Exactly solvable pieces for the spin-1 Heisenberg model on a bond-depleted square lattice, J = (2/3, 1, 1, 1/3)

Spins 1 sit on an infinite square lattice with 1/6 of its bonds removed. Its 2D cell has six sites (A1, A2, B, C1, C2, D), and C2(−1,0) is C2 shifted by (−1,0) cells. Each cell's ten bonds form four symmetry classes:
class 1, J₁ = 2/3: A1–C2, A1–C2(−1,0), A2–C1, A2–C1(1,0) (making chains)
class 2, J₂ = 1: B–D, B–D(1,0) (making chains)
class 3, J₃ = 1: A1–B(0,1), A2–B (making three-site paths)
class 4, J₄ = 1/3: A1–C1, A2–C2 (making dimers)
H = Σ J Sᵢ·Sⱼ counts each bond once, with ħ = 1. Bound the ground-state energy per site, e.

Decimal bounds are rounded outwards (lower ones down, upper ones up). Gaps and percentages come from the printed numbers.

Let cₖ be the mean of ⟨S·S⟩ over class k. The classes have 2/3, 1/3, 1/3 and 1/3 bonds per site, so e = (4/9)c₁ + (1/3)c₂ + (1/3)c₃ + (1/9)c₄. An operator inequality on a small piece, averaged over its symmetry copies, constrains c₁, c₂, c₃ and c₄ in any state. Minimizing e under such constraints gives a lower bound. A piece's sites are numbered as listed, and a sum of spins shares its letter with its quantum number.

Single bonds allow −2 ≤ c₁, c₂, c₃, c₄ ≤ 1, so e ≥ −22/9, with the optimum c = (−2, −2, −2, −2).

Stars.
(a) On the three-arm star {A1, C1, C2, C2(−1,0)}, K = S₂+S₃+S₄ and T = S₁+K give S₁·K = (1/2)T(T+1) − (1/2)K(K+1) − 1, with minimum −4 at (K, T) = (3, 2) (next −3 at (2, 1), then −2 at (1, 0)). Its bonds 1–3, 1–4 (class 1) and 1–2 (class 4) give 2c₁ + c₄ ≥ −4, which the last optimum's −6 violates.
(b) The three-arm star {A1, C2, B(0,1), C2(−1,0)} has the levels of (a). Its bonds 1–2, 1–4 (class 1) and 1–3 (class 3) give 2c₁ + c₃ ≥ −4, which the last optimum's −6 violates.
(c) The three-arm star {B, A2, D, D(1,0)} has the levels of (a). Its bonds 1–3, 1–4 (class 2) and 1–2 (class 3) give 2c₂ + c₃ ≥ −4, which the last optimum's −6 violates.
(d) On the four-arm star {B, A2, D, A1(0,−1), D(1,0)}, K = S₂+S₃+S₄+S₅ and T = S₁+K give S₁·K = (1/2)T(T+1) − (1/2)K(K+1) − 1, with minimum −5 at (K, T) = (4, 3) (next −4 at (3, 2), then −3 at (2, 1)). Its bonds 1–3, 1–5 (class 2) and 1–2, 1–4 (class 3) give 2c₂ + 2c₃ ≥ −5, which the last optimum's −8 violates.
By (a), (b), (c) and (d), e = (1/9)(2c₁ + c₄) + (1/9)(2c₁ + c₃) + (1/9)(2c₂ + c₃) + (1/18)(2c₂ + 2c₃) ≥ −4/9 − 4/9 − 4/9 − 5/18 = −29/18, now at c = (−3/2, −3/2, −1, −1).

Complete multipartite pieces.
(e) On the square {A1, A2, C1, C2} (opposite corners first), K = S₁+S₂, L = S₃+S₄ and T = K+L give K·L = (1/2)T(T+1) − (1/2)L(L+1) − (1/2)K(K+1), with minimum −6 at (K, L, T) = (2, 2, 0) (next −5 at (2, 2, 1)). Its bonds 1–4, 2–3 (class 1) and 1–3, 2–4 (class 4) give 2c₁ + 2c₄ ≥ −6, which the last optimum's −5 satisfies.
They gain nothing, as c = (−3/2, −3/2, −1, −1) still satisfies the one inequality kept for these pieces.

Trial states give upper bounds.
Put B, C1 and C2 down and A1, A2 and D up in every cell. Then 4 of 4, 2 of 2, 2 of 2 and 2 of 2 bonds are antiparallel, so c = (−1, −1, −1, −1) and e ≤ −11/9 < −1.2222.
On each antiparallel bond of class 1, 2 or 3, with i up and j down, now apply exp(−2iθ SˣᵢSʸⱼ), and write s = sin θ, u = cos θ. These gates commute, and a partner of spin S shortens a site's mean spin by u^(2S). Summing 2S over a site's partners gives m = 6 (A1, A2), 8 (B) and 4 (C1, C2, D). With g = uᵐ⁻¹, a gated bond's ⟨S·S⟩ is multiplied by gᵢgⱼ + s(gᵢ + gⱼ), and any other's by u^(2S) for each partner that its ends don't share:
  c₁ = −u⁸ − su³ − su⁵
  c₂ = −u¹⁰ − su³ − su⁷
  c₃ = −u¹² − su⁵ − su⁷
  c₄ = −u¹⁰
At s = 0.17, c ≈ (−1.2100, −1.1797, −1.1501, −0.8636) and e ≤ −1.4103.

Each row keeps the pieces above it, except in the last column. Gaps run from the exact fractions above to the −1.4103 of the gated state, relative to its magnitude.
pieces added | inequalities kept for these pieces (the strongest for each left side) | e ≥ | gap | e ≥ from these and single bonds
single bonds | 8 | −2.4445 | 73% | −2.4445
stars | 13 | −1.6112 | 14% | −1.6112
complete multipartite pieces | 1 | −1.6112 | 14% | −2.3334
The last column also rests on:
  for complete multipartite pieces, e = (1/3)c₁ + (1/3)c₂ + (1/3)c₃ + (1/18)(2c₁ + 2c₄) ≥ −2/3 − 2/3 − 2/3 − 1/3 = −7/3
Of the inequalities kept in all rows together, nine aren't printed above, as no bound in the table needs them.

So −1.6112 ≤ e ≤ −1.4103. The gated state leaves slack 0.7164 in (a), 0.4299 in (b), 0.4905 in (c) and 0.3404 in (d). Multiplied by 1/9, 1/9, 1/9 and 1/18, that is 40%, 24%, 27% and 9% of the gap of 0.2009. With e ≤ −1.4103, the inequalities above force c₁ ≤ −0.798; c₂ ≤ −0.230; c₃ ≤ 0.436.

Varying J₃ alone also uses:
  2c₁ ≥ −3, from equal weights on the two-arm star {A1, C2, C2(−1,0)}
  2c₂ ≥ −3, from equal weights on the two-arm star {B, D, D(1,0)}
  c₂ + 2c₃ ≥ −4, from equal weights on the three-arm star {B, A2, D, A1(0,−1)}
  2c₁ + c₃ + c₄ ≥ −5, from equal weights on the four-arm star {A1, C1, C2, B(0,1), C2(−1,0)}
The bound is then a broken line:
J₃ | optimal c | e ≥
0 to 5/3 | (−3/2, −3/2, −1, −1) | −23/18 − (1/3)J₃
5/3 to 2 | (−5/4, −1, −3/2, −1) | −1 − (1/2)J₃